The Hartree–Fock weight in ClPO, from energy moments

ClPO lies in the yz plane, with z pointing from P to O and Cl on the +y side. It has Cl–P = 2.11 Å, P–O = 1.48 Å and ∠ClPO = 110°. Ĥ is the Coulomb Hamiltonian of 14 electrons (26 more are frozen) in 10 orbitals: 12a′² 13a′² 14a′² 3a″² 4a″² 15a′² 16a′² of Hartree–Fock (RHF) in cc-pVDZ, and the 3 virtual combinations closest to the STO-3G space. Its rounded integrals define a finite-basis problem, not the continuum one. Energies are in mEh, with totals counted from E(RHF) = −875.118 Eh. The Fock levels are 12a′ −772 (47% on P), 13a′ −615 (49% on O), 14a′ −581 (57% on O), 3a″ −552 (55% on O), 4a″ −476 (81% on Cl), 15a′ −475 (85% on Cl), 16a′ −432 (39% on Cl), 5a″ 93 (70% on P), 17a′ 218 (65% on P) and 18a′ 493 (67% on P). Percentages are uncertified weights of orbitals on atoms and, below, of vectors in excitations i → a of the RHF determinant (only the largest are listed).

ψ is the lowest of 2528 ¹A′ states (in Cs), with energy E₀. Bound w = |⟨Φ|ψ⟩|², for the RHF determinant Φ, from its Lanczos coefficients a_k (diagonal) and b_k, which encode its energy moments, and a sharp floor under the second level. Bounds are rounded outwards. Widths are taken from the printed bounds; other table entries, intermediate steps and diagnostics use unrounded values.

As exceptions, (V/D)², the share of the variance and the share of the slack come from the printed numbers.

The second ¹A′ level (63% 4a″ → 5a″), rounded down, is β = 205. A verified Cholesky factorization of Ĥ − β plus a rank-one term proves that only ψ lies below it (this step needs the whole matrix, and is not timed below). So w is Φ's whole weight below 205. These are the heaviest excitations in ψ, each with the norm V and mean energy D of its part of ĤΦ, and the first-order weight (V/D)² (all uncertified):
excitation | coupling V | energy D | (V/D)² | weight in ψ
3a″² → 5a″² | 104 | 774 | 0.018 | 0.011
3a″ 4a″ → 5a″² | 58 | 865 | 0.0045 | 0.0043
16a′² → 17a′² | 59 | 787 | 0.0056 | 0.0038
4a″ 16a′ → 5a″ 17a′ | 55 | 814 | 0.0046 | 0.0033
14a′ 3a″ → 5a″ 17a′ | 76 | 1027 | 0.0055 | 0.0030

Their V² make up 25% of the variance, b₁² = 325.61². With a₁ = 0, Cantelli's inequality gives w ≥ 205²/(205² + 325.61²) ≈ 0.283. Next, a₂ = 1535.31, so the Ritz values are 767.655 ∓ √(767.655² + 325.61²) = −66.20 and 1601.51. As E₀ is below the first, averaging (Ĥ − 1601.51)² in Φ gives w ≤ (325.61² + 1601.51²)/1667.71² ≈ 0.961 (Gauss). For the other side, the pivots of the Lanczos matrix minus β start from d₁ = −205, with d₂ = 1535.31 − 205 + 325.61²/205 = 1847.5. Closing the chain with a* = β + b₂²/d₂ = 205 + 828.68²/1847.5 = 576.7 makes β an eigenvalue, with the levels −145.3, 205 and 2052.3 (Gauss–Radau) and the lowest eigenvector (1, −0.4463, 0.5122). No spectrum with these moments has less weight below β (Chebyshev–Markov–Stieltjes), so w ≥ 1/(1 + 0.4463² + 0.5122²) ≈ 0.684.

Repeating this for 10 steps (58 ms to find a_k and b_k), the lowest levels also enclose E₀ (Lehmann, Ritz). The last column uses the uncertified w = 0.92834:
k | a_k | b_k | d_k | a* | E₀ ≥ | E₀ ≤ | w ≥ | w ≤ | width/(1 − w)
1 | 0 | 326 | −205 | −312 | −517.2 | 0 | 0.283 | 1 | 10
2 | 1535 | 829 | 1847 | 577 | −145.4 | −66.1 | 0.684 | 0.961 | 3.9
3 | 3097 | 1556 | 2520 | 1166 | −97.0 | −76.0 | 0.845 | 0.945 | 1.4
4 | 3810 | 2006 | 2644 | 1727 | −86.5 | −78.8 | 0.895 | 0.939 | 0.61
5 | 4121 | 1935 | 2394 | 1769 | −83.2 | −80.1 | 0.913 | 0.934 | 0.29
6 | 3855 | 1460 | 2086 | 1227 | −81.8 | −80.7 | 0.9230 | 0.9312 | 0.11
7 | 2872 | 1677 | 1645 | 1915 | −81.46 | −80.99 | 0.9256 | 0.9298 | 0.059
8 | 4961 | 2857 | 3046 | 2884 | −81.33 | −81.08 | 0.9268 | 0.9293 | 0.035
9 | 5316 | 1945 | 2432 | 1760 | −81.25 | −81.14 | 0.9276 | 0.9288 | 0.017
10 | 3720 | 1485 | 1960 | 1330 | −81.205 | −81.166 | 0.92804 | 0.92852 | 0.0067

At k = 3, 83% of the slack is in the lower bound, whose spectrum puts 0.12 at 205. The true second level has 1.7×10⁻⁵, and the heaviest excited levels have 0.0036 at 319 (40% 15a′ → 17a′), 0.0030 at 384 (60% 14a′ → 17a′) and 0.0029 at 704 (18% 14a′² → 5a″²), uncertified. Lowering β to 62 or −24 would leave w ≥ 0.659 or 0.229. Knowing E₀ = −81.18 would give Eckart's w ≥ 205/286.18 ≈ 0.716, and Gordon's w ≤ 1/(1 + (81.18/325.61)²) ≈ 0.942, and then [0.894, 0.934] at k = 2, [0.918, 0.931] at k = 3 and [0.9241, 0.9295] at k = 4.

Varying Cl–P, with new orbitals each time:
Cl–P | b₁ | a₂ | b₂ | β | w ≥ (Cantelli) | w at k = 2 | w later | heaviest excitation
1.80 Å | 308 | 1591 | 799 | 258 | 0.412 | [0.778, 0.967] | [0.9396, 0.9426] at k = 7 | 1.1% 4a″² → 5a″²
2.11 Å | 326 | 1535 | 829 | 205 | 0.283 | [0.684, 0.961] | [0.9256, 0.9298] at k = 7 | 1.1% 3a″² → 5a″²
2.50 Å | 343 | 1516 | 872 | 127 | 0.120 | [0.503, 0.956] | [0.9109, 0.9155] at k = 8 | 1.6% 3a″² → 5a″²
2.80 Å | 351 | 1519 | 894 | 82 | 0.051 | [0.369, 0.954] | [0.9049, 0.9088] at k = 9 | 1.5% 3a″² → 5a″²
3.40 Å | 362 | 1529 | 914 | 12 | 0.001 | [0.144, 0.952] | [0.8981, 0.9018] at k = 11 | 1.5% 3a″² → 5a″²

So w falls at each step from 1.80 Å to 3.40 Å.